An SU(N) antiferromagnet on a graph of six sites and eleven bonds

Each site has one of N colours A, B, …, and Pᵢⱼ swaps two sites. Enclose the lowest eigenvalue E₀ of
  (a) H = P₁₂ + P₁₃ + 4P₁₄ + P₂₃ + 4P₂₄ + 4P₂₅ + 4P₃₄ + 4P₃₅ + P₄₅ + P₄₆ + P₅₆, with N = 3
  (b) H = 2P₁₂ + 2P₁₃ + 3P₁₄ + P₂₃ + 2P₂₄ + 2P₂₅ + 2P₃₄ + 2P₃₅ + 2P₄₅ + 2P₄₆ + 3P₅₆, with N = 4
  (c) H = P₁₂ + P₁₃ + P₁₄ + P₂₃ + P₂₄ + P₂₅ + P₃₄ + P₃₅ + 4P₄₅ + P₄₆ + P₅₆, with N = 3

Bounds are rounded outwards (lower ones down, upper ones up). Percentages come from the rounded numbers as printed.

(a) Each swap is ±1, so E₀ ≥ −26. A group of sites is classified by Young diagrams of at most N rows, written by their row lengths. The sum of the swaps of a new site with the group equals the content of the new box, its column minus its row (Jucys and Murphy). Too few colours forbid the lowest contents. All the swaps within a group add up to the sum of its contents. The swaps of two new sites with a group add up to their two contents minus their own swap, which must be 1 if their boxes share a row and −1 if they share a column. Split H into the left sides of
  (1/2)(P₁₂ + P₁₃ + P₁₄ + P₂₅ + P₃₅ + P₄₅) ≥ −3/2: adding 1 and 5 to {2, 3, 4} gives at least 1 + 2 − 1 from (1, 1, 1), 0 − 2 − 1 from (2, 1), −1 + 0 − 1 from (3)
  2(P₂₄ + P₂₅ + P₃₄ + P₃₅) ≥ −4: adding 2 and 3 to {4, 5} gives at least 1 − 2 − 1 from (1, 1), −1 + 0 − 1 from (2)
  P₂₄ + P₃₄ + P₄₆ + P₂₅ + P₃₅ + P₅₆ ≥ −3: adding 4 and 5 to {2, 3, 6} gives at least 1 + 2 − 1 from (1, 1, 1), 0 − 2 − 1 from (2, 1), −1 + 0 − 1 from (3)
  (1/2)(P₁₂ + P₁₃ + P₁₄ + P₂₃ + P₂₄ + P₃₄) ≥ −1: the narrowest diagram has contents 0, −1, −2, 1
  (1/2)(P₂₃ + P₂₄ + P₂₅ + P₃₄ + P₃₅ + P₄₅) ≥ −1: the narrowest diagram has contents 0, −1, −2, 1
  3P₁₄ ≥ −3
The shared terms add up: 3 + 1/2 + 1/2 = 4 for P₁₄; 1/2 + 1/2 = 1 for P₁₂, P₁₃, P₄₅, P₂₃; 1/2 + 2 + 1 + 1/2 = 4 for P₂₅, P₃₅; 2 + 1 + 1/2 + 1/2 = 4 for P₂₄, P₃₄. So E₀ ≥ −27/2 = −13.5.

For an upper bound, take the antisymmetric states of colours ABC on sites 1, 4 and 6; ABC on sites 2, 3 and 5. A swap is −1 within a group, and between groups its mean is the chance that the two colours agree. So ⟨H⟩ = 1/3 + 1/3 + 4·(−1) − 1 + 4·(1/3) + 4·(−1) + 4·(1/3) + 4·(−1) + 1/3 − 1 + 1/3 = −10.

Hence −13.5 ≤ E₀ ≤ −10, a gap of 19% of the trial energy's depth below the spectrum's mean (at 26/3). Numerically (uncertified) E₀ ≈ −12.0000, so the upper bound has 57% of the slack.

(b) Each swap is ±1, so E₀ ≥ −23. Split H into the left sides of
  P₁₂ + P₁₃ + P₁₄ + P₂₅ + P₃₅ + P₄₅ ≥ −4: adding 1 and 5 to {2, 3, 4} gives at least 1 − 3 − 1 from (1, 1, 1), −2 − 3 + 1 from (2, 1), −1 + 0 − 1 from (3)
  (1/2)(P₁₂ + P₂₃ + P₂₅ + P₁₄ + P₃₄ + P₄₅) ≥ −2: adding 2 and 4 to {1, 3, 5} gives at least 1 − 3 − 1 from (1, 1, 1), −2 − 3 + 1 from (2, 1), −1 + 0 − 1 from (3)
  (1/2)(P₁₃ + P₂₃ + P₃₅ + P₁₄ + P₂₄ + P₄₅) ≥ −2: adding 3 and 4 to {1, 2, 5} gives at least 1 − 3 − 1 from (1, 1, 1), −2 − 3 + 1 from (2, 1), −1 + 0 − 1 from (3)
  (1/2)(P₂₄ + P₃₄ + P₄₆ + P₂₅ + P₃₅ + P₅₆) ≥ −2: adding 4 and 5 to {2, 3, 6} gives at least 1 − 3 − 1 from (1, 1, 1), −2 − 3 + 1 from (2, 1), −1 + 0 − 1 from (3)
  P₁₄ + P₂₄ + P₃₄ + P₄₆ ≥ −3: site 4's box has content at least 1 − N = −3
  (1/2)P₁₂ + (1/2)P₁₃ + (1/2)P₄₆ + (5/2)P₅₆ ≥ −4
Here 1/2 + 1 + 1/2 = 2 for P₁₂, P₁₃; 1/2 + 1/2 + 1 = 2 for P₄₆, P₃₄, P₂₄; 5/2 + 1/2 = 3 for P₅₆; 1 + 1/2 + 1/2 + 1 = 3 for P₁₄; 1 + 1/2 + 1/2 = 2 for P₂₅, P₃₅, P₄₅; 1/2 + 1/2 = 1 for P₂₃. So E₀ ≥ −17.

For an upper bound, take the antisymmetric states of colours ABCD on sites 1, 2, 3 and 4; CD on sites 5 and 6. So ⟨H⟩ = 2·(−1) + 2·(−1) + 3·(−1) − 1 + 2·(−1) + 2·(1/4) + 2·(−1) + 2·(1/4) + 2·(1/4) + 2·(1/4) + 3·(−1) = −13.

Hence −17 ≤ E₀ ≤ −13, a gap of 21% of the trial energy's depth below the spectrum's mean (at 23/4). Numerically E₀ ≈ −14.0082, so the lower bound has 75% of the slack.

(c) Each swap is ±1, so E₀ ≥ −14. Split H into the left sides of
  P₂₅ + P₃₅ + P₄₅ + P₅₆ ≥ −2: site 5's box has content at least −2
  P₁₂ + P₁₃ + P₁₄ + P₂₃ + P₂₄ + P₃₄ ≥ −2: the narrowest diagram has contents 0, −1, −2, 1
  3P₄₅ + P₄₆ ≥ −4
Here 3 + 1 = 4 for P₄₅. So E₀ ≥ −8.

For an upper bound, take the antisymmetric states of colours ABC on sites 1, 2 and 3; ABC on sites 4, 5 and 6. So ⟨H⟩ = −1 − 1 + 1/3 − 1 + 1/3 + 1/3 + 1/3 + 1/3 + 4·(−1) − 1 − 1 = −22/3 ≤ −7.3333.

Hence −8 ≤ E₀ ≤ −7.3333, a gap of 5.6% of the trial energy's depth below the spectrum's mean (at 14/3). Numerically E₀ ≈ −7.4753, so the lower bound has 79% of the slack.